25 electrons with spin and two valleys in a two-dimensional parabolic dot

N = 25 electrons with spin and two valleys have H = Σ½(pᵢ² + rᵢ²) + ΣV(rᵢⱼ) on ℝ², in oscillator units, with V = 0.25/r for each of 300 pair distances r. E is the ground-state energy.

Bounds are rounded outwards (lower ones down, upper ones up), and the constants in the Onsager bound in the safe direction. Gaps come from the printed numbers.

Filling shells gives 4 × 1 + 8 × 2 + 12 × 3 + 1 × 4 = 60 for V = 0, of which 59 is internal. Keeping fractions x of the internal kinetic energy and y of the trap leaves 59√(xy).

Tangent: convexity in r² gives 1/r ≥ 3/(2 × 2.5) − r²/(2 × 2.5³). Over 300 pairs that uses 25 × 0.25/2.5³ = 0.40000 of the trap, so E ≥ 1 + 59√0.60000 + 112.5/2.5, at least 91.70.

Pairs: give them 0.1 of the kinetic energy and 0.47 of the trap, as 0.2p²/25 + 0.47r²/50 + 0.25/r each. Its levels are certified to be at least 0.1732 if even and 0.1747 if odd, and the Young diagram [4⁶,1] allows the most even pairs, (300 − 30)/2 = 135. So E ≥ 1 + 59√(0.9 × 0.53) + 135 × 0.1732 + 165 × 0.1747 ≥ 93.95. Giving them everything, as Hall and Post do, yields 86.49.

Onsager: centre a countercharge 25 on the centre of mass, ρ = 0, with surface density ∝ √(3.25² − ρ²). In the plane its potential is at least 18.75π(1 − ρ²/21.125)/3.25, and its self-energy is 187.5π/3.25. Spreading each electron on a sphere of radius 3.25/√75 costs at most √75/3.25. As field energy is positive, ΣV + 0.42899 × ½Σρᵢ² ≥ 0.25 × (271.868 − 66.618) up to rounding, so E ≥ 1 + 59√0.57101 + 51.312, at least 96.89.

From above, average the C(16, 1) determinants of least quanta at internal frequency Ω. By relative quanta q, with 1/r in units of √(πΩ/2):
q | pairs | ⟨1/r⟩ | product
0 | 2175/32 | 1 | 67.969
1 | 3575/32 | 1/2 | 55.859
2 | 855/16 | 1/2 | 26.719
3 | 815/16 | 3/8 | 19.102
4 | 435/32 | 3/8 | 5.098
5 | 75/32 | 5/16 | 0.732
The sum is 175.479, so the energy is 1 + 29.5(Ω + 1/Ω) + 54.983√Ω, and Ω = 0.69 gives E ≤ 109.79.

Relative to the shift 109.79 − 60, the gaps are 36% for the tangent, 32% for pairs and 26% for Onsager, so 96.89 ≤ E ≤ 109.79.

For other N:
N | free | tangent point | tangent bound | radius | Onsager | Ω | upper
12 | 20 | 2.05 | 28.41 | 2.75 | 28.39 | 0.73 | 33.40
24 | 56 | 2.5 | 85.56 | 3.2 | 90.17 | 0.69 | 102.41
26 | 64 | 2.55 | 97.91 | 3.25 | 103.73 | 0.69 | 117.28
50 | 170 | 3.05 | 278.01 | 3.85 | 308.29 | 0.65 | 339.05